Moment hierarchy for the spin-1/2 Heisenberg model on a modulated body-centred cubic lattice, J = (1, 0.5, 1, 0.6)

Spins 1/2 sit on an infinite body-centred cubic lattice with a periodic pattern of couplings. Its 3D cell has four sites (A1, A2, B1, B2), and A2(−1,0,0) is A2 shifted by (−1,0,0) cells. Each cell's 16 bonds form four symmetry classes:
class 1, J₁ = 1: A1–A2, A1–A2(−1,0,0) (making chains)
class 2, J₂ = 0.5: A1–B1, A1–B1(−1,0,0), A1–B1(0,1,0), A1–B1(−1,1,0), A2–B2, A2–B2(1,0,0), A2–B2(0,1,0), A2–B2(1,1,0) (making sheets)
class 3, J₃ = 1: A1–B2(0,1,1), A1–B2(−1,1,1), A2–B1(0,0,−1), A2–B1(1,0,−1) (making chains)
class 4, J₄ = 0.6: B1–B2, B1–B2(1,0,0) (making chains)
H = Σ J Sᵢ·Sⱼ counts each bond once, with ħ = 1. Bound the ground-state energy per site, e.

Bounds and proved ranges are rounded outwards (lower ends down, upper ends up), and a tiny safety margin can shift even round values. Gaps and percentages come from the printed numbers.

Let c₁, c₂, c₃, c₄ be the means of ⟨S·S⟩ over each class. Then e = 0.5 c₁ + c₂ + c₃ + 0.3 c₄. Squares give a first bound. Their four-spin terms cancel by S×S = iS, and an unbonded pair is given its extreme S·S.
Let S be A1's spin, and L₁ the sum over A2, A2(−1,0,0), L₂ the sum over B1, B1(−1,0,0), B1(0,1,0), B1(−1,1,0) and L₃ the sum over B2(0,1,1), B2(−1,1,1). For U = −3.45 S − 0.39 L₁ − 0.23 L₂ − 0.5 L₃ + iS×(0.77 L₁ + 0.46 L₂ + L₃) and V = 1.73 + S·(0.77 L₁ + 0.46 L₂ + L₃),
  0 ≤ U†·U + V² = 11.919775 + 9.4747 S·L₁ + 5.9294 S·L₂ + 11.81 S·L₃ + 0.596775 L₁² + 0.7107 L₁·L₂ + 1.545 L₁·L₃ + 0.2116 L₂² + 0.92 L₂·L₃ + L₃².
On average S·L₁ = 2c₁, S·L₂ = 4c₂, S·L₃ = 2c₃, L₁² ≤ 2, L₁·L₂ ≤ 2, L₁·L₃ ≤ 1, L₂² ≤ 6, L₂·L₃ ≤ 2 and L₃² ≤ 2, so 18.9494 c₁ + 23.7176 c₂ + 23.62 c₃ ≥ −21.189325.
Let S be B1's spin, and L₂ the sum over A1, A1(1,0,0), A1(0,−1,0), A1(1,−1,0), L₃ the sum over A2(0,0,1), A2(−1,0,1) and L₄ the sum over B2, B2(1,0,0). For U = −3.45 S − 0.23 L₂ − 0.5 L₃ − 0.39 L₄ + iS×(0.46 L₂ + L₃ + 0.77 L₄) and V = 1.73 + S·(0.46 L₂ + L₃ + 0.77 L₄),
  0 ≤ U†·U + V² = 11.919775 + 5.9294 S·L₂ + 11.81 S·L₃ + 9.4747 S·L₄ + 0.2116 L₂² + 0.92 L₂·L₃ + 0.7107 L₂·L₄ + L₃² + 1.545 L₃·L₄ + 0.596775 L₄².
On average S·L₂ = 4c₂, S·L₃ = 2c₃, S·L₄ = 2c₄, L₂² ≤ 6, L₂·L₃ ≤ 2, L₂·L₄ ≤ 2, L₃² ≤ 2, L₃·L₄ ≤ 1 and L₄² ≤ 2, so 23.7176 c₂ + 23.62 c₃ + 18.9494 c₄ ≥ −21.189325.
Multiplying by 0.02639 and 0.01583 and adding gives e ≥ −0.89462 + R, with the remainder R = −0.00008 c₁ − 0.00136 c₂ + 0.00277 c₃ + 0.00004 c₄ (rounded away from zero). Since c₁ ≤ 1/4, c₂ ≤ 1/4, c₃ ≥ −3/4 and c₄ ≥ −3/4, R ≥ −0.00247. So e ≥ −0.8971.

Any state bounds e from above. These repeat a unit along the given cell vectors, perhaps with commuting or disjoint gates on top, so that interval arithmetic can evaluate them on the infinite lattice.
optimized unit | repeated by | e ≤
eight unentangled spins | (1,0,0) (1,−1,−2) (0,1,0) | −0.7 + 10⁻⁶
eight spins with 32 commuting gates exp(−iθSᶻSᶻ), one a bond, in local axes | (1,0,0) (1,−1,−2) (0,1,0) | −0.8043
two 12-site clusters | (2,−1,0) (1,1,0) (1,−1,−2) | −0.7651
one 16-site cluster joined by four 4-site gates | (1,1,0) (1,−1,0) (1,−1,−2) | −0.7948

The matrix ⟨P†Q⟩ over any list of operators is positive semidefinite in every state. A ground state averaged over symmetries keeps its energy, so entries can be equated under translations and 8 point operations, and many vanish or coincide by spin symmetries and time reversal. Optimizing over the remaining entries, or moments, is a semidefinite program, whose dual certificate is verified in interval arithmetic. Lists are centred on A1 and B1, with 1 included, and reach is the sum of an operator's sites' distances from the centre, in bonds. For example, with A1, A2, B1 as sites 0 to 2, the matrix's real part, summed over components, includes
P \ Q | S₀ | S₁ | S₂ | iS₀×S₁ | iS₀×S₂
S₀ | 3/4 | c₁ | c₂ | −c₁ | −c₂
S₁ | c₁ | 3/4 | ⟨S₁·S₂⟩ | c₁ | 0
S₂ | c₂ | ⟨S₁·S₂⟩ | 3/4 | 0 | c₂
iS₀×S₁ | −c₁ | c₁ | 0 | 3/8 − (1/2)c₁ | (1/2)⟨S₁·S₂⟩
iS₀×S₂ | −c₂ | 0 | c₂ | (1/2)⟨S₁·S₂⟩ | 3/8 − (1/2)c₂

rung | operators added (how many at each centre) | moments | e ≥ | relative gap to −0.8043 | uncertified c₁, c₂, c₃, c₄ | seconds
1 | Sᵢ to reach 1 (9+9) | 20 | −2.1001 | 161% | −0.7500, −0.7500, −0.7500, −0.7500 | <0.1
2 | Sᵢ to reach 2 (35+35) | 87 | −2.1001 | 161% | −0.7500, −0.7500, −0.7500, −0.7500 | <0.1
3 | Sᵢ·Sⱼ on bonds to reach 1 (8+8) | 87 | −1.3033 | 62% | −0.4650, −0.4622, −0.4694, −0.4636 | <0.1
4 | Sᵢ×Sⱼ on bonds to reach 1 (8+8) | 87 | −0.8952 | 11% | −0.3316, −0.2862, −0.3495, −0.3121 | <0.1
5 | rank-2 SᵢSⱼ on bonds to reach 1 (8+8) | 87 | −0.8952 | 11% | −0.3317, −0.2862, −0.3495, −0.3121 | <0.1
6 | products of spins two steps apart to reach 2 (162+162) | 1222 | −0.8569 | 6.5% | −0.3156, −0.2666, −0.3423, −0.3005 | 0.8
7 | three-spin products to reach 2 (112+112) | 1222 | −0.8569 | 6.5% | −0.3156, −0.2666, −0.3423, −0.3005 | 2
8 | Sᵢ·Sⱼ on bonds to reach 3 (64+64) | 2324 | −0.8568 | 6.5% | −0.3156, −0.2669, −0.3419, −0.3004 | 8
Rank 2 is the symmetric traceless part of the tensor product, and pairs two steps apart get all three products. Three-spin products live on connected triples, as Sᵢ(Sⱼ·Sₖ) and Sᵢ·(Sⱼ×Sₖ). The levels of an eight-arm star require 2c₁ + 4c₂ + 2c₃ ≥ −2.5, but rungs 1, 2, 3, 4 and 5 have −6.0000, −6.0000, −3.7176, −2.5070 and −2.5072. Rung 6 has −2.3822.

Starting from rung 7's −0.8569, each group of operators is either dropped or extended by one shell:
operators | e ≥ if dropped | next reach (how many) | moments | e ≥ if extended
Sᵢ | −0.8569 | not run | – | –
Sᵢ·Sⱼ on bonds | −0.8569 | 3 (64+64) | 2324 | −0.8568
Sᵢ×Sⱼ on bonds | −0.8569 | not run | – | –
rank-2 SᵢSⱼ on bonds | −0.8569 | not run | – | –
products of spins two steps apart | −0.8874 | not run | – | –
three-spin products | −0.8569 | not run | – | –
Dropping products of spins two steps apart costs most, 0.0305 or 58% of that rung's gap. Adding Sᵢ·Sⱼ on bonds gained 0.7968 at first, but none of that is lost by dropping them now.

Rung 8 raises the −0.8971 worked out above to −0.8568, with a separate certificate that isn't printed. So −0.8568 ≤ e ≤ −0.8043, which is 0.1043 to 0.1568 below the unentangled state's −0.7. Quantum Monte Carlo on 1152 sites at temperature 1/40 gives an uncertified −0.8185 ± 0.0002, 73% of the way from the lower bound to the upper. Minimizing and maximizing a mean under rung 7 and e ≤ −0.8043 bounds it too.
symmetry-averaged mean | rung 8, uncertified | best trial state | proved range
c₁ | −0.316 | −0.299 | −0.412 to −0.166
c₂ | −0.267 | −0.256 | −0.329 to −0.161
c₃ | −0.342 | −0.315 | not run
c₄ | −0.300 | −0.277 | −0.407 to −0.118
S·S on A1–B2 (2 steps) | 0.226 | not run | ≥ 0.098
S·S on A1–A1(1,0,0) (2 steps) | 0.234 | not run | ≥ 0.089
S·S on A1–A1(0,0,1) (3 steps) | −0.227 | not run | −0.338 to 0.014
S·S on A1–A2(1,0,0) (3 steps) | −0.255 | not run | not run
S·S on A1–A1(2,0,0) (4 steps) | 0.239 | not run | not run

At other values of J₄, rung 7 and a state with commuting gates, its repeating unit and angles chosen afresh for each row, give these bounds, beside the rung's uncertified means:
J₄ | e ≥ | e ≤ | relative gap | c₁ | c₂ | c₃ | c₄ | S·S on A1–B2
0 | −0.7771 | −0.7297 | 6.5% | −0.29 | −0.27 | −0.36 | −0.22 | 0.22
0.2 | −0.8010 | −0.7525 | 6.4% | −0.30 | −0.27 | −0.35 | −0.25 | 0.22
0.4 | −0.8278 | −0.7775 | 6.5% | −0.31 | −0.27 | −0.35 | −0.28 | 0.23
0.8 | −0.8878 | −0.8328 | 6.6% | −0.32 | −0.26 | −0.34 | −0.32 | 0.22
1 | −0.9201 | −0.8626 | 6.7% | −0.33 | −0.26 | −0.33 | −0.33 | 0.22
1.4 | −0.9882 | −0.9258 | 6.7% | −0.34 | −0.25 | −0.32 | −0.35 | 0.22